The order of the low levels of BH₃⁶⁺ (line with spacings R, 3R/2 and R, R = 1.25 bohr)

Two electrons move in the continuum around fixed nuclei: B, H(1), H(2) and H(3) lie on a line in that order, with spacings R, 3R/2 and R, where R = 1.25. In atomic units Ĥ = h₁ + h₂ + 1/r₁₂, with h = −∇²/2 − 5/r_B − 1/r_H(1) − 1/r_H(2) − 1/r_H(3). Energies omit the nuclear repulsion, 1/1.25 + 5/1.25 + 1/1.875 + 1/3.125 + 5/3.125 + 5/4.375 ≈ 8.396. The point group is C∞v, of whose rotations about the z axis only multiples of 45° are used to sort the states. Levels are numbered 1¹Σ⁺, 2¹Σ⁺, … in each sector. How much of their order can be proved?

Bounds are rounded outwards (lower ones down, upper ones up). Gaps come from the printed numbers.

The states of h below −1.36 are counted by the eigenvalues above 1 of its Birman–Schwinger kernel. Expanding that in 2024 Sturmians, with a bound on the rest, shows that eigenvalue number 34 is at most 0.994, so there are only 33: 11×σ + 7×π + 3×δ + φ. Gaussian orbitals |i⟩ approximate those, and 7×σ + 3×π + δ more allow for correlation. Bounds on their residuals prove h ≥ Σ eᵢ|i⟩⟨i| − 1.36(1 − P), where P projects on all 48. These are the main ones used below, with their radius about the centre of charge, their mean inverse distance from each kind of centre (which shows where they sit) and their e:

orbital | √⟨r²⟩ | ⟨1/r_B⟩ | ⟨1/r_H(1)⟩ | ⟨1/r_H(2)⟩ | ⟨1/r_H(3)⟩ | e
1σ | 1.14 | 5.03 | 0.80 | 0.32 | 0.23 | −13.922
2σ | 0.925 | 1.19 | 1.51 | 0.44 | 0.28 | −5.116
1π | 1.44 | 1.28 | 0.74 | 0.32 | 0.23 | −4.384
3σ | 1.91 | 1.30 | 0.54 | 0.27 | 0.20 | −4.135
4σ | 1.9 | 0.53 | 0.73 | 1.07 | 0.59 | −3.395
5σ | 2.3 | 0.61 | 0.83 | 0.74 | 0.70 | −2.813
2π | 1.8 | 0.62 | 0.70 | 0.45 | 0.30 | −2.712

Without repulsion a configuration has its bare energy, the sum of its e. A state with an electron outside P is only known to lie above −13.922 − 1.36 = −15.282, a ceiling on every bound from these orbitals. Bazley's projection restores part of the repulsion: by Cauchy–Schwarz, 1/r₁₂ is at least the operator that is (Q r₁₂ Q)⁻¹ on a set Q of configurations and 0 elsewhere, so that replacement lowers every level. Here Q holds all 2304 products, and the true Ĥ in the same space gives upper bounds (23 s). Each gap is relative to the level's distance below the one-electron ion at −13.851.

level | leading configuration (uncertified) | its bare energy | lower | upper | gap
1¹Σ⁺ | (1σ)² 98% | −13.922 − 13.922 = −27.844 | −25.059 | −24.726 | 3.1%
1³Σ⁺ | 1σ 2σ 97% | −13.922 − 5.116 = −19.038 | −18.087 | −17.996 | 2.2%
2¹Σ⁺ | 1σ 2σ 94% | −13.922 − 5.116 = −19.038 | −17.993 | −17.882 | 2.8%
1³Π | 1σ 1π 96% | −13.922 − 4.384 = −18.306 | −17.236 | −17.153 | 2.5%
1¹Π | 1σ 1π 94% | −13.922 − 4.384 = −18.306 | −17.147 | −17.046 | 3.2%
2³Σ⁺ | 1σ 3σ 96% | −13.922 − 4.135 = −18.057 | −17.076 | −16.990 | 2.7%
3¹Σ⁺ | 1σ 3σ 94% | −13.922 − 4.135 = −18.057 | −16.955 | −16.845 | 3.7%
3³Σ⁺ | 1σ 4σ 89% | −13.922 − 3.395 = −17.317 | −16.886 | −16.807 | 2.7%
4¹Σ⁺ | 1σ 4σ 86% | −13.922 − 3.395 = −17.317 | −16.870 | −16.786 | 2.9%
4³Σ⁺ | 1σ 5σ 78% | −13.922 − 2.813 = −16.735 | −16.186 | −16.093 | 4.1%
5¹Σ⁺ | 1σ 5σ 75% | −13.922 − 2.813 = −16.735 | −16.152 | −16.051 | 4.6%
2³Π | 1σ 2π 90% | −13.922 − 2.712 = −16.634 | −16.081 | −15.997 | 3.9%
2¹Π | 1σ 2π 88% | −13.922 − 2.712 = −16.634 | −16.066 | −15.978 | 4.1%

The same calculation puts every other level at −15.935 or above, so exactly 5·1 + 2·2 + 4·3 + 2·6 = 33 states lie lower, counting each level's spin and spatial degeneracy. The proved order is 1¹Σ⁺ < 1³Σ⁺ < 2¹Σ⁺ < 1³Π < {1¹Π, 2³Σ⁺} < {3¹Σ⁺, 3³Σ⁺, 4¹Σ⁺} < {4³Σ⁺, 5¹Σ⁺, 2³Π, 2¹Π}, with chains of overlapping enclosures in braces. Within braces, 4³Σ⁺ lies below 2³Π and 2¹Π.

Separate Temple–Lehmann bounds with correlated Gaussians narrow 1¹Σ⁺ to [−24.7351437, −24.7351329], 1³Σ⁺ to [−17.997996, −17.997548], 2¹Σ⁺ to [−17.8876, −17.8843], 1³Π to [−17.15831, −17.15452], 3¹Σ⁺ to [−16.8561, −16.8487] and 4¹Σ⁺ to [−16.804, −16.788]. That sharpens the order to 1¹Σ⁺ < 1³Σ⁺ < 2¹Σ⁺ < 1³Π < {1¹Π, 2³Σ⁺} < {3³Σ⁺, 3¹Σ⁺} < 4¹Σ⁺ < {4³Σ⁺, 5¹Σ⁺, 2³Π, 2¹Π}. Within braces, 4³Σ⁺ lies below 2³Π and 2¹Π.

Where one configuration makes up at least half of both a triplet and a singlet of the same symmetry, the best of these enclosures test Hund's rule. The means are those of the pure configuration in each spin:

configuration | levels | ⟨r₁₂⟩ | ⟨1/r₁₂⟩ | singlet − triplet | lower level
1σ 2σ | 1³Σ⁺, 2¹Σ⁺ | 1.17, 1.14 | 1.01, 1.18 | [0.109948, 0.113696] | triplet
1σ 1π | 1³Π, 1¹Π | 1.05, 0.994 | 1.15, 1.33 | [0.00752, 0.11231] | triplet
1σ 3σ | 2³Σ⁺, 3¹Σ⁺ | 1.15, 1.11 | 1.04, 1.25 | [0.1339, 0.2273] | triplet
1σ 4σ | 3³Σ⁺, 4¹Σ⁺ | 2.63, 2.63 | 0.490, 0.531 | [0.003, 0.098] | triplet
1σ 5σ | 4³Σ⁺, 5¹Σ⁺ | 2.60, 2.59 | 0.572, 0.611 | [−0.059, 0.135] | undecided
1σ 2π | 2³Π, 2¹Π | 2.03, 2.02 | 0.606, 0.631 | [−0.069, 0.103] | undecided